Ground-state bootstrap of coupled anharmonic modes

On the whole of ℝ³, with ħ = 1, H = ½(p_x² + p_y² + p_z²) + V and
  V = 0.5x⁴ + 0.5y² + 0.5y⁴ + 2z² + 0.25z⁴ − 0.5xy²z + 0.5xyz + 0.5xz − 0.1y²z².
Bound the ground energy E₀ on both sides.

Bounds, including derived ones, are rounded outwards (lower ones down, upper ones up). Widths and growth factors come from the printed numbers, and keep two significant digits.

The ground state is invariant under (x, z) → (−x, −z). The partial derivatives of V are
  V_x = 2x³ − 0.5y²z + 0.5yz + 0.5z
  V_y = −xyz + 2y³ − 0.2yz² + 0.5xz + y
  V_z = −0.5xy² − 0.2y²z + z³ + 0.5xy + 0.5x + 4z
Stationarity, ⟨[H, O]⟩ = 0, gives
  O = xp_x: ⟨p_x²⟩ = 2⟨x⁴⟩ − 0.5⟨xy²z⟩ + 0.5⟨xyz⟩ + 0.5⟨xz⟩
  O = yp_y: ⟨p_y²⟩ = −⟨xy²z⟩ + 2⟨y⁴⟩ − 0.2⟨y²z²⟩ + 0.5⟨xyz⟩ + ⟨y²⟩
  O = zp_z: ⟨p_z²⟩ = −0.5⟨xy²z⟩ − 0.2⟨y²z²⟩ + ⟨z⁴⟩ + 0.5⟨xyz⟩ + 0.5⟨xz⟩ + 4⟨z²⟩
  O = p_y: −⟨xyz⟩ + 2⟨y³⟩ − 0.2⟨yz²⟩ + 0.5⟨xz⟩ + ⟨y⟩ = 0
  O = xp_z − zp_x: −2⟨x³z⟩ − 0.5⟨x²y²⟩ − 0.2⟨xy²z⟩ + ⟨xz³⟩ + 0.5⟨y²z²⟩ + 0.5⟨x²y⟩ − 0.5⟨yz²⟩ + 0.5⟨x²⟩ + 4⟨xz⟩ − 0.5⟨z²⟩ = 0
So E₀ = ⟨ε⟩, with ε = 1.5x⁴ − 1.5xy²z + 1.5y⁴ − 0.3y²z² + 0.75z⁴ + 1.25xyz + xz + y² + 4z².

Every state has ⟨O†O⟩ ≥ 0, and the ground state also has ⟨O†[H, O]⟩ ≥ 0, as O cannot lower its energy. For O = ∂_x + W, with a polynomial W, these are ⟨P⟩ ≥ 0 and ⟨N⟩ ≥ 0, where
  P = xV_x + W² − W_x, N = ½V_xx − 2WV_x + 0.5|∇W|², and likewise in the other variables.

From below:
  O = ∂_x + x + 0.1z + 0.1yz: P₁ = 2x⁴ − 0.5xy²z + 0.01y²z² + 0.7xyz + 0.02yz² + x² + 0.7xz + 0.01z² − 1
  O = ∂_y + 1.3y + 0.1xz: P₂ = 0.01x²z² − xy²z + 2y⁴ − 0.2y²z² + 0.76xyz + 2.69y² − 1.3
  O = ∂_z + 0.1x + 2z + 0.1xy: P₃ = 0.01x²y² − 0.5xy²z − 0.2y²z² + z⁴ + 0.02x²y + 0.9xyz + 0.01x² + 0.9xz + 8z² − 2
  ε − 0.5P₁ − 0.5P₂ − 0.5P₃ = 0.5x⁴ − 0.005x²y² − 0.005x²z² − 0.5xy²z + 0.5y⁴ − 0.105y²z² + 0.25z⁴ − 0.01x²y + 0.07xyz − 0.01yz² − 0.505x² + 0.2xz − 0.345y² − 0.005z² + 2.15
This equals 1.92 + vᵀGv, where the positive pivots of G's Gaussian elimination show that it is a sum of squares:
  v = (z², y², xz, x², y, 1), G = [0.25, −0.0525, 0, −0.09, −0.005, −0.0025; −0.0525, 0.5, −0.25, −0.0025, 0, −0.19; 0, −0.25, 0.175, 0, 0.035, 0.1; −0.09, −0.0025, 0, 0.5, −0.005, −0.2525; −0.005, 0, 0.035, −0.005, 0.035, 0; −0.0025, −0.19, 0.1, −0.2525, 0, 0.23], pivots ≈ 0.25, 0.49, 0.047, 0.46, 0.0097, 0.0084
Hence E₀ ≥ 1.92.

From above:
  O = ∂_x + 2.2x + 0.1z: N₄ = −8.8x⁴ − 0.4x³z + 2.2xy²z + 0.1y²z² − 2.2xyz − 0.1yz² + 3x² − 2.2xz − 0.1z² + 2.425
  O = ∂_y + 2.1y: N₅ = 4.2xy²z − 8.4y⁴ + 0.84y²z² − 2.1xyz − 0.5xz − 1.2y² − 0.1z² + 2.705
  O = ∂_z + 0.1x + 2.2z: N₆ = 0.1x²y² + 2.24xy²z − 0.2xz³ + 0.88y²z² − 4.4z⁴ − 0.1x²y − 2.2xyz − 0.1x² − 3xz − 0.1y² − 16.1z² + 4.425
  −ε − 0.23N₄ − 0.26N₅ − 0.26N₆ + 0.01V_y = 0.524x⁴ + 0.092x³z − 0.026x²y² − 0.6804xy²z + 0.052xz³ + 0.684y⁴ − 0.1702y²z² + 0.394z⁴ + 0.026x²y + 0.364xyz + 0.02y³ + 0.021yz² − 0.664x² + 0.421xz − 0.662y² + 0.235z² + 0.01y − 2.41155
This equals −2.9 + vᵀGv:
  v = (z², y², xz, x², y, 1), G = [0.394, −0.0851, 0.026, −0.24, 0.0105, 0.1175; −0.0851, 0.684, −0.3402, −0.013, 0.01, −0.39; 0.026, −0.3402, 0.48, 0.046, 0.182, 0.2105; −0.24, −0.013, 0.046, 0.524, 0.013, −0.332; 0.0105, 0.01, 0.182, 0.013, 0.118, 0.005; 0.1175, −0.39, 0.2105, −0.332, 0.005, 0.48845], pivots ≈ 0.39, 0.67, 0.31, 0.37, 0.0041, 0.012
Hence E₀ ≤ 2.9.

Give weight 1 to x, y and z and weight 2 to each momentum. Both conditions, for all O up to a total weight, and stationarity, for products of two such O, form a semidefinite program in the moments. Its least and greatest ⟨H⟩ bound E₀, and its duals are checked exactly. The width between the bounds is relative to the zero-point energy, E₀ − min V ≈ 2.26.

constraints | free moments | lower | upper | width | seconds
⟨V⟩ with position moments only | 18 | −0.0005 | none | — | 0.03
weight 2, without ⟨O†[H, O]⟩ ≥ 0 | 16 | 1.94 | none | — | 0.04
weight 2 (13 operators) | 24 | 1.94 | 2.81 | 0.38 | 0.06
weight 3 (32 operators) | 68 | 2.2547 | 2.288 | 0.015 | 0.4
weight 4 (71 operators) | 135 | 2.257246 | 2.25771 | 2.1×10⁻⁴ | 5
weight 5 (140 operators) | 274 | 2.25725938 | 2.25726004 | 2.9×10⁻⁷ | 69

Trial states give E₀ ≤ 2.2620 (Hartree product) and E₀ ≤ 2.25725942 (24 oscillator states a variable). The bootstrap's upper bound passes the first at weight 4.

With constraints left out at weight 3, each bound's distance from the opposite end of the best interval, [2.25725938, 2.25725942], grows by the factor in brackets:

restriction | lower | upper
no O above weight 2 mixes variables | 2.224 (×13) | 2.317 (×1.9)
⟨O†[H, O]⟩ ≥ 0 only to weight 2, stationarity kept | 1.94 (×120) | 2.81 (×18)
⟨O†O⟩ only to weight 2 | 1.94 (×120) | 2.80 (×18)
no O of weight 3 acts on z | 2.217 (×16) | 2.341 (×2.7)

The same constraints bound other means. The further columns are uncertified.

mean of | certified at weight 3 | a loose optimum at weight 2, without ⟨O†[H, O]⟩ ≥ 0 | Hartree product state
y | [−0.004, 0.007] | 0.0040 | 0 within 10⁻⁴
x² | [0.348, 0.372] | 0.52 | 0.36
y² | [0.3008, 0.3105] | 0.38 | 0.31
z² | [0.2334, 0.2350] | 0.25 | 0.23
x²y² | [0.104, 0.129] | 0.20 | 0.11
y²z² | [0.0707, 0.0767] | 0.10 | 0.072
xz | [−0.0182, −0.0142] | −0.027 | 0 within 10⁻⁴
x⁴ | [0.356, 0.373] | 0.27 | 0.35
p_x² | [0.703, 0.733] | 0.49 | 0.71

The covariance of x² and y² is in [−0.012, 0.025], which leaves its sign open. O = x − 0.11z + 0.01xy − 0.04yz − 0.09x³ has zero mean, ⟨O[H, O]⟩ ≤ 0.4259 and ⟨O²⟩ ≥ 0.2923, so E₁ − E₀ ≤ 1.458 (diagonalization gives 1.352). The variance of y is at least 0.3, so the dipole sum rule makes its polarizability at least 4 × 0.3² ≥ 0.360.